Onsager's lower bound for Nd¹⁵⁺

Nd¹⁵⁺ (rhodium-like neodymium) has 45 electrons and a fixed nucleus, with H = Σᵢ(−½∇ᵢ² − 60/rᵢ) + W (continuum, nonrelativistic, atomic units), where W sums 1/rᵢⱼ over 990 pairs. Bound its lowest energy E by replacing W with a one-electron potential.

Bounds are rounded outwards (lower ones down, upper ones up). Gaps and percentages come from the printed numbers.

The Hartree–Fock determinant [Kr] 4d⁹ ²D gives E ≤ −9214. Its repulsion, 2883, is a spherical Hartree energy of 3085 less X = 202 for exchange and self-interaction. Dropping W leaves hydrogenic shells with 2, 8, 18 and 17 electrons, so E ≥ −60²(2/2 + 8/8 + 18/18 + 17/32) ≥ −12713.

Smear each electron into a unit cloud ∝ exp(−|x − xᵢ|²/s²). By Newton's theorem two clouds repel by at most 1/rᵢⱼ, and the 45 clouds minus any screening charge σ have positive Coulomb energy, a square that we drop. If σ is a sum of Gaussians with charges q and radii a,

W ≥ Σᵢu(rᵢ) − D,  u(r) = Σq erf(r/√(a² + s²))/r − 1/(√(2π)s),  D = ΣΣqq′/√(π(a² + a′²)).

The electrons are now independent, so E is at least the sum of the 45 lowest levels of −½∇² − 60/r + u, less D. One Gaussian, with q = 36.8, a = 0.2 and s = 0.065, makes u = 36.8 erf(r/√0.044225)/r − 1/(0.065√(2π)) and D = 36.8²/(0.2√(2π)) ≤ 2701.32. Sturm counts bound the levels from below, per electron: 1s² −1609.91, 2s² −274.54, 2p⁶ −270.28, 3s² −70.79, 3p⁶ −65.81, 3d¹⁰ −54.22, 4s² −34.15, 4p⁶ −32.20, 4d⁹ −28.27, so E ≥ −6985.15 − 2701.32 ≥ −9687.

Mean radii run from 0.025 to 0.66, so let each electron take, at each r, the allowed s that makes u largest. Each row refits the parameters (the first four rows start from the later ones), and its gap is measured from −9214.

Gaussians in σ | total charge | allowed widths | E ≥ | gap | gap/X | seconds
1 | 36.8 | 0.065 | −9687 | 473 | 2.34 | 0.7
4 | 44.96 | 0.056 | −9568 | 354 | 1.75 | 0.6
4 | 45.1 | 0.034, 0.1 | −9462 | 248 | 1.23 | 0.8
4 | 45.07 | 0.029, 0.067, 0.17 | −9432 | 218 | 1.08 | 0.8
1 | 36.3 | all | −9586 | 372 | 1.84 | 0.5
2 | 42.8 | all | −9426 | 212 | 1.05 | 0.6
3 | 44.6 | all | −9406 | 192 | 0.950 | 2
4 | 44.8 | all | −9404 | 190 | 0.941 | 2

Of the first row's gap, more Gaussians alone remove 25%, free widths alone 21%, and both 60%.

With the single width 0.056, (q, a) = (0.96, 0.062), (5.2, 0.075), (17.3, 0.18), (21.5, 0.53) gives D ≤ 2867.07 and, per electron, the lower bounds 1s² −1585.59, 2s² −265.29, 2p⁶ −257.63, 3s² −69.49, 3p⁶ −64.56, 3d¹⁰ −53.45, 4s² −26.90, 4p⁶ −24.92, 4d⁹ −21.01, so E ≥ −6700.79 − 2867.07 ≥ −9568.

The last row's (q, a) = (1.7, 0.025), (5.9, 0.071), (16.5, 0.19), (20.7, 0.53) gives D ≤ 3010.04 (the unrounded sum of self-energies near 46.1, 196, 572, 323 and cross terms near 150, 165, 74.8, 542, 258, 685). At a few radii, with one term for each Gaussian and the smeared electron's self-energy last, adding the terms as rounded:

r | best s | u(r) | screened charge 60 − ru
0.01 | 0.017 | 61 + 91 + 98 + 44 − 23 = 271 | 57.3
0.02 | 0.019 | 54 + 88 + 97 + 44 − 21 = 262 | 54.8
0.05 | 0.028 | 32.0 + 76.2 + 94.8 + 43.9 − 14.2 = 232.7 | 48.4
0.1 | 0.043 | 16.9 + 53.8 + 87.8 + 43.4 − 9.3 = 192.6 | 40.7
0.2 | 0.071 | 8.5 + 29.4 + 69.0 + 41.7 − 5.6 = 143.0 | 31.4
0.5 | 0.17 | 3.40 + 11.80 + 32.82 + 32.96 − 2.35 = 78.63 | 20.7
1 | 0.36 | 1.70 + 5.90 + 16.49 + 20.14 − 1.11 = 43.12 | 16.9

Its lowest levels, beside those of the bare nucleus:

subshell | electrons | −60²/2n² | level ≥ | running sum
1s | 2 | −1800 | −1543.37 | −3086.74
2s | 2 | −450 | −255.96 | −3598.66
2p | 6 | −450 | −244.55 | −5065.96
3s | 2 | −200 | −66.20 | −5198.36
3p | 6 | −200 | −61.01 | −5564.42
3d | 10 | −200 | −51.09 | −6075.32
4s | 2 | −113 | −22.56 | −6120.44
4p | 6 | −113 | −20.48 | −6243.32
4d | 9 | −113 | −16.70 | −6393.62

So E ≥ −6393.62 − 3010.04 ≥ −9404, and the gap of 190 is 2.1% of the upper bound's size and 6.6% of the repulsion. Deleting each Gaussian in turn, without refitting, costs 48, 251, 718 and 352.

Evaluating each step in the determinant splits the gap (uncertified):

source | first row | last row
smearing | 204.9 | 83.5
square: clouds about their spherical mean | 147.9 | 104.2
square: that mean minus σ | 106.5 | 0.5
the rest: orbital relaxation, mesh and rounding | 13.7 | 1.8

The hole energy, u minus the potential of σ, stands in for exchange. Per electron:

orbital | ⟨r⟩ | s there | exchange | hole energy | ratio
1s | 0.025 | 0.020 | −20.8 | −31.4 | 1.5
2s | 0.11 | 0.046 | −8.36 | −14.6 | 1.7
2p | 0.092 | 0.040 | −8.27 | −16.2 | 2.0
3s | 0.28 | 0.095 | −3.98 | −7.21 | 1.8
3p | 0.27 | 0.091 | −3.83 | −7.54 | 2.0
3d | 0.24 | 0.082 | −3.62 | −7.88 | 2.2
4s | 0.62 | 0.21 | −1.85 | −3.45 | 1.9
4p | 0.63 | 0.21 | −1.70 | −3.42 | 2.0
4d | 0.66 | 0.22 | −1.41 | −3.27 | 2.3

Summed over the determinant's electrons, hole energies overshoot exchange by 21, 60, 71 and 30 in shells n = 1, 2, 3 and 4. The gap is 12 times the 4d orbital's binding energy, 15.7, far too coarse for ionization energies.